H₅⁴⁺ as an irregular planar cluster: a two-sided bound from Temple's inequality, with the next level bounded by Sturmians

An electron moves around these fixed nuclei, with positions (x, y, z) in bohr:
  1: charge 1 at (0.39, −0.57, 0)
  2: charge 1 at (0.75, 0.26, 0)
  3: charge 1 at (0.05, 0.45, 0)
  4: charge 1 at (−0.46, −0.37, 0)
  5: charge 1 at (−0.73, 0.22, 0)
E is the ground-state energy. In atomic units, without the constant repulsion between the nuclei, H = −∇²/2 + V, where V is the sum over the nuclei of −(charge)/(distance from the nucleus). Write Δ for ∇².
A variational calculation with many Gaussians gives E ≈ −4.8269 (computed). It guides the search, but the proof does not rely on it. The task is to bound E from both sides, without a basis set. Proved bounds are rounded outwards at each step, and the window comes from the printed bounds.

Let E₁ be the next level among states that are even in z, as the lowest one is. On these states (H − E)(H − E₁) ≥ 0, as no level lies between. For a trial state with mean ⟨H⟩ < E₁ and variance σ² = ⟨H²⟩ − ⟨H⟩², that gives
  ⟨H⟩ − σ²/(E₁ − ⟨H⟩) ≤ E ≤ ⟨H⟩ (Temple's inequality).
E₁ may be replaced by a proved lower bound that is still above ⟨H⟩, but not by a variational estimate, which is too high. So first bound E₁ from below.

Let T = (k² − ∇²)/2. By the Birman–Schwinger principle, H has as many levels below −k²/2 as −kT⁻¹V has eigenvalues above k. For one nucleus of charge Z, that operator's eigenvalues are Z/n, and its eigenfunctions are the Sturmians of shell n, which are hydrogen-like orbitals that all have the exponent k. Keep the shells n ≤ N on each nucleus, and raise its other eigenvalues to Z/(N + 1). In the inner product ⟨f|T|g⟩, that gives
  −kT⁻¹V ≤ C + F,
where the number C is the sum of Z/(N + 1) over the nuclei, and F is the sum of Z(1/n − 1/(N + 1)) times the projection on each shell that is kept. F has finite rank, so its eigenvalues are those of a small matrix of the Sturmians' overlaps. These are polynomials times exponentials, such as (1 + kR) exp(−kR) for two 1s Sturmians a distance R apart. If C plus F's second largest eigenvalue on these states is at most k, then E₁ ≥ −k²/2. Here are the smallest such k, rounded up, as shells are added:
  N | size of the matrix | C | k | F's two largest eigenvalues | −k²/2, rounded down
  1 | 5 | 2.500 | 3.06 | 0.931, 0.557 | −4.69
  2 | 20 | 1.667 | 2.6 | 1.728, 0.930 | −3.38
  3 | 50 | 1.250 | 2.52 | 2.164, 1.266 | −3.18
At k = 2.52, the condition was verified in interval arithmetic, which proves E₁ ≥ −3.18.

Terms that are alike share a coefficient, and are written as sums:
  Σ is over all the nuclei
  Σ_C is over nucleus 3
  Σ_D is over nucleus 4
  Σ_K is over the pair (4, 5), 0.65 apart
  Σ_L is over the pair (2, 3), 0.73 apart
  Σ_M is over the pair (3, 5), 0.81 apart
  Σ_N is over the pair (1, 4), 0.87 apart
  Σ_P is over the pair (3, 4), 0.97 apart
  Σ_U is over the triple (1, 2, 3)
Inside a sum, a, b and d are the electron's distances from the first, second and third nucleus. So |∇a| = 1 and Δa = 2/a, and c = ∇a·∇b is the cosine of the angle between the directions to the two nuclei. Also r² = x² + y² + z².

Now take ψ = P, with P a combination of Slater-like functions, so that Hψ = VP − ΔP/2. The variance is the mean square of Hψ/ψ − ⟨H⟩, the deviation of the local energy. The tables of regions show where that is large, but do not steer the search. Each round scans a fixed list of functions, with exponents and constants sized from the variational calculation, skipping any that are nearly combinations of those in use. Of the candidates that do not raise ⟨H⟩ too far, it keeps the one that gives the least σ². The others shown are sampled afterwards, favouring a low σ² or ⟨H⟩ but leaving out near-ties with the one kept. These rounds are only computed, and the last state is then treated rigorously.

Using the computed E, draw an exponent at random near 0.9√(−2E), and round it. Start with equal orbitals on all the nuclei, P = Σ(exp(−2.7a)).
Then ⟨H⟩ ≈ −4.65 and σ² ≈ 5.0. Temple's correction is about 5.0/1.5 ≈ 3.3.

Round 1. The variance comes from these regions:
  region | probability | share of σ² | mean deviation there
  within 0.2 of nucleus 1 | 1% | 19% | 6
  within 0.2 of nucleus 2 | 1% | 19% | 6
  within 0.2 of nucleus 3 | 2% | 13% | 4
  within 0.2 of nucleus 4 | 2% | 14% | 4
  within 0.2 of nucleus 5 | 2% | 17% | 5
  in between | 86% | 18% | −0.4
  over 1 from every nucleus | 6% | under 0.5% | −0.16
Some of the candidates have these Laplacians:
  f = Σ_K((a − b) exp(−2.7a)), Δf = Σ_K((2/a − 5.4(a − b)/a − 2/b + 5.4(c − 1) + 7.29(a − b)) exp(−2.7a)).
  f = Σ_K(exp(−2.7a)/(0.5 + b)), Δf = Σ_K((−5.4/(a(0.5 + b)) + 7.29/(0.5 + b) − 2/(b(0.5 + b)²) + 5.4c/(0.5 + b)² + 2/(0.5 + b)³) exp(−2.7a)).
  f = Σ_D(a² exp(−2.7a)), Δf = Σ_D((6 − 16.2a + 7.29a²) exp(−2.7a)).
  f = exp(−4√(2 + r²)), Δf = (16r²/(2 + r²) + 4r²/((2 + r²)√(2 + r²)) − 12/√(2 + r²)) exp(−4√(2 + r²)).
With the coefficients that minimize σ² for each of the 90 candidates, the results include:
  function | its coefficient | ⟨H⟩ | σ²
  Σ_U((a + b + d) exp(−0.9a − 0.9b − 0.9d)) | 4.4 | −4.583 | 0.734
  Σ_K((a − b) exp(−2.7a)) | 0.46 | −4.641 | 4.55
  Σ_K(exp(−2.7a)/(0.5 + b)) | −0.21 | −4.644 | 4.91
  Σ_D(a² exp(−2.7a)) | 5.5 | −4.367 | 2.04
  exp(−4√(2 + r²)) | 540 | −4.813 | 0.172
Keep exp(−4√(2 + r²)). Rounded, P = Σ(exp(−2.7a)) + 500 exp(−4√(2 + r²)).
Then ⟨H⟩ ≈ −4.81 and σ² ≈ 0.18. Temple's correction is about 0.18/1.6 ≈ 0.11.

Round 2. The variance comes from these regions:
  region | probability | share of σ² | mean deviation there
  within 0.2 of nucleus 1 | 1% | 9% | 0.5
  within 0.2 of nucleus 2 | 1% | 15% | 0.8
  within 0.2 of nucleus 3 | 1% | 5% | −0.7
  within 0.2 of nucleus 4 | 1% | 4% | −0.5
  within 0.2 of nucleus 5 | 1% | 9% | 0.2
  in between | 89% | 56% | 0.01
  over 1 from every nucleus | 6% | 2% | −0.04
Some of the candidates have these Laplacians:
  f = Σ_M(a exp(−2.7b)), Δf = Σ_M((2/a − 5.4a/b + 7.29a − 5.4c) exp(−2.7b)).
  f = Σ_D(a² exp(−10a)), Δf = Σ_D((6 − 60a + 100a²) exp(−10a)).
  f = z² exp(−4√(0.5 + r²)), Δf = (2 + 16r²z²/(0.5 + r²) + 4r²z²/((0.5 + r²)√(0.5 + r²)) − 28z²/√(0.5 + r²)) exp(−4√(0.5 + r²)).
  f = Σ_L(exp(−0.54a − 2.16b)), Δf = Σ_L((−1.08/a − 4.32/b + 0.2916(17 + 8c)) exp(−0.54a − 2.16b)).
With the coefficients that minimize σ² for each of the 89 candidates, the results include:
  function | its coefficient | ⟨H⟩ | σ²
  Σ_M(a exp(−2.7b)) | −0.17 | −4.811 | 0.165
  Σ_D(a² exp(−10a)) | 3.9 | −4.814 | 0.168
  z² exp(−4√(0.5 + r²)) | −19 | −4.819 | 0.111
  Σ_L(exp(−0.54a − 2.16b)) | 0.58 | −4.812 | 0.146
Keep z² exp(−4√(0.5 + r²)). Rounded, P = Σ(exp(−2.7a)) + 600 exp(−4√(2 + r²)) − 20z² exp(−4√(0.5 + r²)).
Then ⟨H⟩ ≈ −4.818 and σ² ≈ 0.11. Temple's correction is about 0.11/1.6 ≈ 0.069.

Round 3. The variance comes from these regions:
  region | probability | share of σ² | mean deviation there
  within 0.2 of nucleus 1 | 1% | 5% | 0.2
  within 0.2 of nucleus 2 | 1% | 12% | 0.5
  within 0.2 of nucleus 3 | 2% | 15% | −0.8
  within 0.2 of nucleus 4 | 1% | 6% | −0.6
  within 0.2 of nucleus 5 | 1% | 7% | −0.1
  in between | 89% | 47% | 0.04
  over 1 from every nucleus | 5% | 8% | −0.37
Some of the candidates have these Laplacians:
  f = Σ_P((a + b) exp(−1.35a − 1.35b)), Δf = Σ_P((2/a − 2.7(a + b)/a + 2/b − 2.7(a + b)/b − 5.4(1 + c) + 3.645(1 + c)(a + b)) exp(−1.35a − 1.35b)).
  f = Σ_P(exp(−1.35a − 1.35b)/(a + b)), Δf = Σ_P((−2.7/(a(a + b)) − 2.7/(b(a + b)) + 3.645(1 + c)/(a + b) − 2/(a(a + b)²) − 2/(b(a + b)²) + 5.4(1 + c)/(a + b)² + 4(1 + c)/(a + b)³) exp(−1.35a − 1.35b)).
  f = Σ_N(exp(−5a − 5b)), Δf = Σ_N((−10/a − 10/b + 50 + 50c) exp(−5a − 5b)).
  f = x exp(−2.7√(2 + r²))/(2 + r²), Δf = (−13.5x/((2 + r²)√(2 + r²)) − 10x/(2 + r²)² + 7.29r²x/(2 + r²)² + 13.5r²x/((2 + r²)²√(2 + r²)) + 8r²x/(2 + r²)³) exp(−2.7√(2 + r²)).
With the coefficients that minimize σ² for each of the 88 candidates, the results include:
  function | its coefficient | ⟨H⟩ | σ²
  Σ_P((a + b) exp(−1.35a − 1.35b)) | 1.0 | −4.820 | 0.0968
  Σ_P(exp(−1.35a − 1.35b)/(a + b)) | 0.69 | −4.820 | 0.0895
  Σ_N(exp(−5a − 5b)) | no gain (meaning under about 1%)
  x exp(−2.7√(2 + r²))/(2 + r²) | no gain
Keep Σ_P(exp(−1.35a − 1.35b)/(a + b)). Rounded, P = Σ(exp(−2.7a)) + 600 exp(−4√(2 + r²)) − 20z² exp(−4√(0.5 + r²)) + 0.7 Σ_P(exp(−1.35a − 1.35b)/(a + b)).
Then ⟨H⟩ ≈ −4.819 and σ² ≈ 0.090. Temple's correction is about 0.090/1.6 ≈ 0.056.

Round 4. The variance comes from these regions:
  region | probability | share of σ² | mean deviation there
  within 0.2 of nucleus 1 | 1% | 5% | 0.1
  within 0.2 of nucleus 2 | 1% | 12% | 0.3
  within 0.2 of nucleus 3 | 2% | 4% | −0.40
  within 0.2 of nucleus 4 | 1% | 3% | −0.18
  within 0.2 of nucleus 5 | 1% | 7% | −0.3
  in between | 89% | 59% | 0.03
  over 1 from every nucleus | 5% | 10% | −0.39
Some of the candidates have these Laplacians:
  f = Σ_P(exp(−0.54a − 2.16b)), Δf = Σ_P((−1.08/a − 4.32/b + 0.2916(17 + 8c)) exp(−0.54a − 2.16b)).
  f = Σ_C(exp(−10a)), Δf = Σ_C((100 − 20/a) exp(−10a)).
With the coefficients that minimize σ² for each of the 87 candidates, the results include:
  function | its coefficient | ⟨H⟩ | σ²
  Σ_P(exp(−0.54a − 2.16b)) | 0.16 | −4.820 | 0.0885
  Σ_P((a + b) exp(−1.35a − 1.35b)) | 1.3 | −4.822 | 0.0695
  Σ_U(abd exp(−0.9a − 0.9b − 0.9d)) | 0.48 | −4.821 | 0.0791
  Σ_C(exp(−10a)) | 0.025 | −4.820 | 0.0886
Keep Σ_P((a + b) exp(−1.35a − 1.35b)). Rounded, P = Σ(exp(−2.7a)) + 500 exp(−4√(2 + r²)) − 20z² exp(−4√(0.5 + r²)) + 0.9 Σ_P(exp(−1.35a − 1.35b)/(a + b)) + 1.3 Σ_P((a + b) exp(−1.35a − 1.35b)).
Then ⟨H⟩ ≈ −4.823 and σ² ≈ 0.070. Temple's correction is about 0.070/1.6 ≈ 0.044.
In one more round, the best candidate cuts σ² by less than 13%, so stop here.

For the last state kept, integration with interval arithmetic on boxes, with separate bounds at the nuclei and far away, gives −4.8252 ≤ ⟨H⟩ ≤ −4.8201 and σ² ≤ 0.0714. Temple's correction is at most 0.0714/1.64 ≤ 0.0436, which proves −4.8688 ≤ E ≤ −4.8201, a window of 0.049.